Glauber dynamics of the three-state Potts model on the anisotropic honeycomb lattice

Every site of the anisotropic honeycomb lattice (each site has 2 zigzag bonds and 1 vertical bond) has a colour a, b or c. A configuration's weight has a factor 4/3 per zigzag bond with equal colours and 1/4 per vertical bond with equal colours. At rate 1 each site is redrawn given the rest. Bound the generator's least nonzero decay rate Δ, for all large periodic systems whose sides are multiples of 6 cells.

All bounds and ranges are rounded outwards (lower limits down, upper ones up). The percentage width comes from the printed bounds.

Dobrushin's bound. A one-site difference between two coupled copies heals at rate 1. It spreads to a neighbour no faster than its influence, the total variation by which it changes that neighbour's law. So Δ ≥ 1 − Σ influence. Throughout, outside neighbours are treated as independent, even if shared or adjacent, which only adds cases. A site's law, as one neighbour (the partner) changes, with one row for each value of its odds, up to symmetry:
other neighbours | odds a:b:c without the partner | odds if the partner is a, b, c | influence
zigzag bond:
zigzag a, vertical b | 16:3:12 | 64:9:36, 4:1:3, 16:3:16 | 496/3815
zigzag a, vertical a | 1:3:3 | 4:9:9, 1:4:3, 1:3:4 | 1/8
vertical bond:
zigzag ab | 4:4:3 | 1:4:3, 4:1:3, 16:16:3 | 3/8
zigzag aa | 16:9:9 | 4:9:9, 64:9:36, 64:36:9 | 486/1199
With the largest influences rounded up, 1 − (2·0.1301 + 1·0.4054) gives Δ ≥ 0.3344.

Pairs. Minus the generator is a sum H of projectors hₓ = 1 − (conditional average over site x), which commute unless adjacent, so H² ≥ H + Σ{h,h′} over bonds. Also {h,h′} ≥ −c(h + h′), with c the two sites' maximal correlation given the rest. The largest distinct values:
bond | their odds without each other | joint weights | c²
zigzag | 1:3:3, 1:3:3 | [[4,9,9], [9,36,27], [9,27,36]] | 1/64
zigzag | 1:3:3, 3:16:12 | [[4,16,12], [9,64,36], [9,48,48]] | 0.016058
zigzag | 16:3:12, 16:3:12 | [[256,36,144], [36,9,27], [144,27,144]] | 0.016513
zigzag | 16:3:12, 12:3:16 | [[64,12,64], [9,3,12], [36,9,64]] | 0.016489
vertical | 16:9:9, 16:9:9 | [[256,576,576], [576,81,324], [576,324,81]] | 0.1643
vertical | 16:9:9, 4:4:3 | [[64,256,192], [144,36,108], [144,144,27]] | 0.1453
vertical | 16:9:9, 9:16:9 | [[144,1024,576], [324,144,324], [324,576,81]] | 0.1287
vertical | 4:4:3, 4:4:3 | [[16,64,48], [64,16,48], [48,48,9]] | 9/64
So c ≤ 0.1286 on zigzag bonds and 0.4054 on vertical bonds. Then 1 − (2·0.1286 + 1·0.4054) gives Δ ≥ 0.3374.

The coefficient of h may depend on the other sites, which h leaves alone. An exact check shows {h,h′} + ah + a′h′ ≥ 0 with these a, listed by the site's odds without its partner, for partner a, b, c:
zigzag bond: 1:3:3 → 0.06, 0.14, 0.14; 16:3:12 → 0.13, 0.06, 0.15; 16:12:3 → 0.13, 0.15, 0.06; 3:16:12 → 0.06, 0.13, 0.15; 3:1:3 → 0.14, 0.06, 0.14; 12:16:3 → 0.15, 0.13, 0.06; 3:12:16 → 0.06, 0.15, 0.13; 12:3:16 → 0.15, 0.06, 0.13; 3:3:1 → 0.14, 0.14, 0.06
vertical bond: 16:9:9 → 0.51, 0.37, 0.37; 4:4:3 → 0.43, 0.43, 0.32; 9:16:9 → 0.37, 0.51, 0.37; 9:9:16 → 0.37, 0.37, 0.51; 4:3:4 → 0.43, 0.32, 0.43; 3:4:4 → 0.32, 0.43, 0.43
Over its bonds, a site's a add up, for example, to 2·0.13 + 0.37 = 0.63 amid zigzag aa, vertical b; 2·0.13 + 0.37 = 0.63 amid zigzag aa, vertical c; 0.15 + 0.15 + 0.32 = 0.62 amid zigzag ab, vertical c; 0.15 + 0.15 + 0.32 = 0.62 amid zigzag ac, vertical b; 2·0.13 + 0.37 = 0.63 amid zigzag bb, vertical a; 2·0.13 + 0.37 = 0.63 amid zigzag bb, vertical c; 0.15 + 0.15 + 0.32 = 0.62 amid zigzag bc, vertical a; 2·0.13 + 0.37 = 0.63 amid zigzag cc, vertical b. The largest possible sum is 0.63, so Δ ≥ 0.37.

Clusters. A semidefinite program shares the products in H² among the bonds and the connected sets of k sites, so that each set's Σb{h,h′} + Σah is ≥ 0 for every boundary. Then Δ ≥ 1 − Σa, summed over the sets that contain a site.
k | shapes | boundary cases | Δ ≥ (each a constant) | Δ ≥ (each a depends on the neighbours) | unknowns in the latter | seconds
2 | 2 | 66 | 0.3376 | 0.385 | 45 | 0.2
3 | 2 | 363 | 0.405 | 0.424 | 167 | 10
Without the positive products of non-neighbours, k = 3 gives 0.412.

Upper bound. Δ ≤ ⟨H²⟩/⟨H⟩ for any test function. Take Σεₓuₓ, with u = 0, 1, −1 on a, b, c and ε changing sign across vertical bonds only. With dₓ = hₓuₓ, the ratio is 1 + 2Σ_bonds Re(ε*ε′)⟨dd′⟩/Σ_sites |ε|²⟨d²⟩. Each average lies between its extremes over all boundary conditions of a surrounding patch:
patch | ⟨d²⟩ | ⟨dd′⟩ zigzag | ⟨dd′⟩ vertical | Δ ≤
6 sites (0.03 s) | 0.532 to 0.658 | −0.0644 to −0.043 | 0.172 to 0.21 | 0.608
10 sites (0.1 s) | 0.554 to 0.605 | −0.0589 to −0.0453 | 0.178 to 0.206 | 0.557
12 sites (0.7 s) | 0.556 to 0.599 | −0.0557 to −0.0464 | 0.182 to 0.201 | 0.542
Per cell, the last is 1 + (−4·0.0464 − 2·0.182)/(2·0.599). So 0.424 ≤ Δ ≤ 0.542, a width of 22% of the upper bound.